LiH₃⁵⁺ as a triangle with a tail: a lower bound from the local energy of a combination of Slater functions

An electron moves around these fixed nuclei, with positions (x, y, z) in bohr:
  1: charge 3 at (0.012, 0, 0)
  2: charge 1 at (−0.421, 0.25, 0)
  3: charge 1 at (−0.421, −0.25, 0)
  4: charge 1 at (0.523, 0, 0)
E is the ground-state energy. In atomic units, without the constant repulsion between the nuclei, H = −∇²/2 + V, where V is the sum over the nuclei of −(charge)/(distance from the nucleus). Write Δ for ∇².
A variational calculation with many Gaussians gives E ≈ −10.021 (computed). The task is to prove a lower bound without a basis set.

Terms that are alike share a coefficient, and are written as sums:
  Σ is over all the nuclei
  Σ_B is over nuclei 2 and 3
  Σ_C is over nucleus 4
  Σ_K is over the pairs (1, 2) and (1, 3), 0.50 apart
  Σ_L is over the pair (1, 4), 0.51 apart
  Σ_T is over the triple (1, 2, 3)
Inside a sum, a, b and d are the electron's distances from the first, second and third nucleus. So |∇a| = 1 and Δa = 2/a, and c = ∇a·∇b is the cosine of the angle between the directions to the two nuclei. Also r² = x² + y² + z².

For a positive function P, which may have cusps but no kink across a surface, the local energy of φ = P is
  W = Hφ/φ = V − ΔP/(2P).
For any state ψ, integration by parts gives ⟨ψ|H − W|ψ⟩ = ∫|∇ψ − ψ∇φ/φ|²/2 ≥ 0, so E ≥ inf W (Barta's inequality). If P is a linear combination of fixed functions, W ≥ a given bound is one linear constraint on the coefficients for each point, so the best bound comes from linear programs, and needs no integrals. Only a few constraints are active. Adding a multiple of f to P changes W at the rate ((V − W)f − Δf/2)/P. The sum of these rates, weighted by the active constraints' Lagrange multipliers, is the rate at which the best bound starts to change, so it gives the coefficient's sign. The exception is an f that outgrows P far away, as a negative coefficient would then make P negative. Limits are for ε → 0⁺. Where W diverges, the constraint is that its leading coefficient is not negative, and the rates are those of that coefficient. The rates use the printed coefficients. Multipliers and optimized values are only computed. The multipliers add up to 1, apart from those where W diverges, and negligible ones are left out. “Proved” means that P > 0 and W ≥ the bound were verified for all configurations by interval arithmetic on boxes, with 1/r as a coordinate far away, and with each pole bounded through its coefficient. Proved bounds are rounded down, and the gaps and their percentages come from the bounds and E as printed.

Far away, W tends to −k²/2 if P falls off as exp(−kr), so the bound can only approach E if k ≤ √(−2E) ≈ 4.48. Start with equal orbitals on all the nuclei, P = Σ(exp(−4a)). At a nucleus, W has a pole with coefficient 4/P minus the charge. For one nucleus of each kind:
  nucleus 1: P ≈ 1.400, coefficient −0.143
  nucleus 2: P ≈ 1.291, coefficient 2.098
  nucleus 4: P ≈ 1.170, coefficient 2.419
A negative pole leaves W unbounded below, so this gives no bound.

Each new term comes from a scan of simple ones, with exponents and constants sized from the variational calculation. Every candidate in turn is added, with all the coefficients roughly optimized, and is set aside if that fails or makes them very large. One of the rest is picked by how close its bound comes to the computed E, with a penalty for a long formula. The other candidates shown are sampled afterwards, favouring those that gain, but leaving out any that beat it or nearly tie. Pairs of the candidates shown are tried too, though some may be skipped. A pair is kept only if it looks clearly better than those tried that include the term picked and have no tiny coefficient. These tries are reported only when they are adopted.

Round 1. About 120 candidates are tried for a term βf, including these:
  f = Σ_B(exp(−4a)/(1 + a)), Δf = Σ_B((−8/(a(1 + a)) + 16/(1 + a) − 2/(a(1 + a)²) + 8/(1 + a)² + 2/(1 + a)³) exp(−4a)).
  f = Σ_L(ab exp(−3a − 3b)), Δf = Σ_L((2a/b + 2b/a − 6a(2 + c) − 6b(2 + c) + 2c + 18ab(1 + c)) exp(−3a − 3b)).
  f = Σ_K(exp(−4a)/(1 + b)), Δf = Σ_K((−8/(a(1 + b)) + 16/(1 + b) − 2/(b(1 + b)²) + 8c/(1 + b)² + 2/(1 + b)³) exp(−4a)).
  f = Σ_L(exp(−2a − 2b)), Δf = Σ_L((−4/a − 4/b + 8 + 8c) exp(−2a − 2b)).
With all the coefficients optimized again:
  f | best β | bound
  Σ_B(exp(−4a)/(1 + a)) | −0.69 | −13.7
  Σ_L(ab exp(−3a − 3b)) | −10 | −15.3
  Σ_K(exp(−4a)/(1 + b)) | 2.5 | −12.3
  Σ_L(exp(−2a − 2b)) | −0.59 | −16.8
Keep Σ_K(exp(−4a)/(1 + b)), so that P = Σ(exp(−4a)) + β Σ_K(exp(−4a)/(1 + b)).
With β = 2, E ≥ −12.3 is proved, which leaves a gap of 2.3 to the computed E.
At the optimum, the active constraint is:
  (1) (0.26, 0, 0), 0.25 from nucleus 1: multiplier 1

Round 2. About 120 candidates are tried for a term γf, including these:
  f = exp(−6√(0.2 + r²)), Δf = (36r²/(0.2 + r²) + 6r²/((0.2 + r²)√(0.2 + r²)) − 18/√(0.2 + r²)) exp(−6√(0.2 + r²)).
  f = Σ_L(ab exp(−2a − 2b)), Δf = Σ_L((2a/b + 2b/a − 8a − 8b + 2c + 8ab − 4ac − 4bc + 8abc) exp(−2a − 2b)). It outgrows P far away, so γ ≥ 0.
  f = Σ_L((a − b)² exp(−2a − 2b)), Δf = Σ_L((4(a − b)/a − 4(a − b)²/a − 4(a − b)/b − 4(a − b)²/b + 4(1 − c) + 8(1 + c)(a − b)²) exp(−2a − 2b)).
  f = Σ_T((a + b + d) exp(−1.4a − 1.4b − 1.4d)).
  f = Σ_L(exp(−2a − 4b)), Δf = Σ_L((−4/a − 8/b + 20 + 16c) exp(−2a − 4b)).
With all the coefficients optimized again:
  f | rate at (1) | best γ | bound
  exp(−6√(0.2 + r²)) | 0.13 | 8.9 | −11.26
  Σ_L(ab exp(−2a − 2b)) | −0.085 | no gain (meaning under about 1% of what is left to gain)
  Σ_L((a − b)² exp(−2a − 2b)) | −0.85 | −1.4 | −11.50
  Σ_T((a + b + d) exp(−1.4a − 1.4b − 1.4d)) | −0.20 | −0.60 | −12.16
  Σ_L(exp(−2a − 4b)) | 1.9 | 1.2 | −11.69
Keep exp(−6√(0.2 + r²)), so that P = Σ(exp(−4a)) + β Σ_K(exp(−4a)/(1 + b)) + γ exp(−6√(0.2 + r²)).
With γ = 9 and β = 1.7, E ≥ −11.27 is proved, which leaves a gap of 1.2.

Round 3. So far k = 4. Try other values in P = Σ(exp(−ka)) + β Σ_K(exp(−ka)/(1 + b)) + γ exp(−6√(0.2 + r²)), optimizing the coefficients for each:
  k = 3.2: set aside (meaning that the optimization failed, or made a coefficient far larger)
  k = 3.5: set aside
  k = 3.8: −11.30
  k = 4: −11.26
  k = 4.2: −11.62
  k = 4.4: −12.07
So k stays at 4.

So far, P = Σ(exp(−4a)) + 1.7 Σ_K(exp(−4a)/(1 + b)) + 9 exp(−6√(0.2 + r²))
gives E ≥ −11.27. The gap is 12% of the binding energy, −E.

The search went further. Those steps are left out, as each gained little or was not proved, but they did lead to a better bound. The best one proved is E ≥ −10.96, which leaves a gap of 0.94, and comes from
  P = Σ(exp(−4a)) + 0.91 Σ_K(exp(−4a)/(1 + b)) + 6.5 exp(−6√(0.2 + r²)) − 0.54 Σ_B(exp(−4a)/(1 + a)) − 0.5 Σ_C(exp(−4a)/(1 + a)).